Is the ground state in a magnetic field rotationally symmetric?

(a) A particle in the plane has H = −∇² − BL + B²r²/4 + v, with L its angular momentum, B = 3 and v = 2r⁴ + 16/r. Let E(m) be its lowest energy with L = m. Without a field the ground state has m = 0. Prove or refute that it still has.
(b) As in (a), with B = 4.

Bounds are rounded outwards (lower ones down, upper ones up). Differences and percentages come from the rounded numbers as printed.

(a) For ψ = rᵐe^(imθ)f(r) with m ≥ 0, f is a radial function in 2m + 2 dimensions with V = v + B²r²/4 − mB, and E(−m) = E(m) + 2mB.

For m = 2, V = 2r⁴ + 9r²/4 − 6 + 16/r. Take f = (1 − 2r/5)φ with φ = r⁵ e^(−6r), so that f′/φ = 12r/5 − 42/5 + 5/r. Averaging over the normalized φ², ⟨rⁿ⁺¹⟩/⟨rⁿ⟩ = (n + 16)/12, so ⟨1/r²⟩ = 24/35, ⟨1/r⟩ = 4/5, ⟨r⟩ = 4/3, ⟨r²⟩ = 17/9, ⟨r³⟩ = 17/6, ⟨r⁴⟩ = 323/72, ⟨r⁵⟩ = 1615/216 and ⟨r⁶⟩ = 11305/864. Then
  norm = ⟨4r²/25 − 4r/5 + 1⟩ = 68/225 − 16/15 + 1 = 53/225
  kinetic = ⟨144r²/25 − 1008r/25 + 2364/25 − 84/r + 25/r²⟩ = 272/25 − 1344/25 + 2364/25 − 336/5 + 120/7 = 284/175
  potential = ⟨8r⁶/25 − 8r⁵/5 + 59r⁴/25 − 9r³/5 + 129r²/100 + 184r/25 − 94/5 + 16/r⟩ = 2261/540 − 323/27 + 19057/1800 − 51/10 + 731/300 + 736/75 − 94/5 + 64/5 = 21391/5400
and E(2) ≤ (284/175 + 21391/5400)/(53/225) = 211081/8904 < 23.71.

For m = 0, V = 2r⁴ + 9r²/4 + 16/r. For real W(r), integrating ‖ψ′ + Wψ‖² by parts gives H = A†A + U, with A = d/dr + W and U = V + div W − W², where div W = W′ + W/r (it is enough to treat ψ that vanish near r = 0). As A†A ≥ 0, E(0) ≥ inf U, and a number lies under U if the difference can be written with no negative term. With W = br + a, U = 2r⁴ + (9/4 − b²)r² − 2abr + 2b − a² + (a + 16)/r, and inf U is largest near a = −5.05 and b = 5.17. For W = 21r/4 − 41/8,
  div W = 21/2 − 41/(8r) and W² = 441r²/16 − 861r/16 + 1681/64
  U = 2r⁴ − 405r²/16 + 861r/16 − 1009/64 + 87/(8r)
  r(U − 1217/48) = 2r⁵ − 405r³/16 + 861r²/16 − 7895r/192 + 87/8 = (r − 3/2)²[(r − 3/4)²(2r + 688/81) + (1/2)(r − 1/3)² + 17r/144] + r⁴/162 ≥ 0
so E(0) ≥ 1217/48 > 25.35.

So the claim is false. Uncertified, the levels for m = 0 to 4 are 25.658, 23.730, 23.539, 24.506 and 26.267. The proved E(0) − E(2) ≥ 25.35 − 23.71 = 1.64 is 77% of the numerical difference.

(b) For m = 2, V = 2r⁴ + 4r² − 8 + 16/r. The state f = e^(−a²r²/2) has ⟨rⁿ⁺²⟩/⟨rⁿ⟩ = (n + 6)/(2a²) and ⟨r⟩ = 15√π/(16a), and kinetic energy 3a². So ⟨H⟩ = 3a² + 24/a⁴ + 12/a² − 8 + 6√π·a, which has a minimum near a = 1.50, and a = 3/2 gives E(2) ≤ 27/4 + 128/27 + 16/3 − 8 + 9√π = 953/108 + 9√π < 24.78.

For m = 0, V = 2r⁴ + 4r² + 16/r. With W = br + a, U = 2r⁴ + (4 − b²)r² − 2abr + 2b − a² + (a + 16)/r, and inf U is largest near a = −4.92 and b = 5.35. For W = 27r/5 − 5,
  div W = 54/5 − 5/r and W² = 729r²/25 − 54r + 25
  U = 2r⁴ − 629r²/25 + 54r − 71/5 + 11/r
  r(U − 1097/40) = 2r⁵ − 629r³/25 + 54r² − 333r/8 + 11 = (r − 3/4)²[(r − 3/2)²(2r + 19487/2268) + (841/2268)(r − 45/58)²] + r⁴/27 + 61r³/5400 ≥ 0
so E(0) ≥ 1097/40 > 27.42.

So the claim is false. Uncertified, the levels for m = 0 to 4 are 27.766, 24.952, 24.026, 24.315 and 25.417. The proved E(0) − E(2) ≥ 27.42 − 24.78 = 2.64 is 71% of the numerical difference.